Rabi-coupled bosons on the two-sublattice bcc lattice at filling 1/2

Each site of the infinite two-sublattice bcc lattice (A sites at the corners of cubes and B sites at their centres) holds any number of bosons a and b, with n = n_a + n_b. An A site (1/2 of all) has 8 neighbours, and a B site has 8 neighbours.
H = −Σ_⟨ij⟩ K_ij + Σ u_i, with K_ij = a_i†a_j + b_i†b_j + h.c. and u = 10n_a(n_a − 1) + 10n_b(n_b − 1) − 2(a†b + b†a), to which B sites add 5n.
Bound e, the lowest energy per site at mean density ⟨n⟩ = 1/2.

Bounds and percentage ranges are rounded outwards (lower ends down, upper ends up). Gaps and other percentages come from the printed numbers.

Anderson's bound writes H as a sum of overlapping cluster Hamiltonians h, each at least its lowest level. A chemical potential handles the density: replacing u by v = u + 5.5n shifts e by 2.75. Each h conserves N = Σ n, so small N can be diagonalized (levels at or near the minimum are rounded down, to certified floors). For the tail of large N, h is bounded by a sum of one-site floors, since ±K_ij ≤ n_i + n_j, and minimizing over the composition, with a†b + b†a ≤ n, gives u ≥ 5n² − 12n before the shift on B.
A bond, from A to B, has h = −K₁₂ + (1/8)v₁ + (1/8)v₂. For N = 0…4 the lowest levels are 0, −0.2977, −0.295, 0.289, 1.329. For whole n the floor is 0.625n² − 1.8125n ≥ 2n − 5.8125 on A and 0.625n² − 1.1875n ≥ 2n − 3.9375 on B, so h ≥ 2N − 9.75, which is at least 0.25 from N = 5 on. So e ≥ −2.75 + 4 × (−0.2977) ≥ −3.941.

Trial states bound e from above. The best Gutzwiller product of one-site states that was found has probabilities P(0), P(1), … ≈ 0.464, 0.439, 0.092, 0.005, <0.001, … with |⟨a⟩| = 0.53 and |⟨b⟩| = 0.53 on A, and 0.675, 0.289, 0.035, 0.001, <0.001, … with |⟨a⟩| = 0.42 and |⟨b⟩| = 0.42 on B. From its unrounded amplitudes, on-site energy 0.2832 and hopping −3.5638 give e ≤ −3.280. Products of clusters of 2 sites, holding 1/8 of the bonds, give −3.283. Those of 3 sites, holding 1/6 of the bonds, give −3.284.

In the table, a cluster's bonds first have equal weights within a class, each with its share of its ends. Then each u, n and bond gets its own weight. The chemical potential is optimized for every entry. Sectors up to the listed N are certified one by one, on symmetric states, which hold the lowest level by Perron–Frobenius. Gaps from the reweighted bounds to −3.284 are relative to T = 3.56, the size of the hopping energy in the cluster product.
clusters | sites | N ≤ | states in the largest sector | e ≥ (equal) | e ≥ (reweighted) | gap | seconds
bonds | 2 | 18 | 1330 | −3.941 | −3.941 | 18% | 0.3
pairs of adjacent bonds | 3, 3 | 8 | 671 | −3.701 | −3.652 | 10% | 0.5
4-rings | 4, 4, 4 | 10 | 5408 | −3.632 | −3.632 | 9.8% | 1

For the 4-rings, leaving the weights of n, of u or of the bonds unoptimized gives −3.632, −3.632 or −3.632. With all weights free, also making equivalent sites agree on every P(n) up to n = 4 adds nothing visible. Thus −3.632 ≤ e ≤ −3.284, and the Gutzwiller bound is too high by 0.11% to 9.9% of T.

With the hopping scaled by s, using reweighted pairs of adjacent bonds:
s | e ≥ | Gutzwiller e ≤
1/4 | −1.221 | −1.037
1/2 | −1.876 | −1.617
3/4 | −2.730 | −2.412
5/4 | −4.603 | −4.186
3/2 | −5.570 | −5.115
2 | −7.528 | −7.012
As e is concave in s, the true hopping energy at s = 1 is at least (−7.528 + 3.284)/1 = −4.244 and at most (−3.284 + 1.876)/0.5 = −2.816.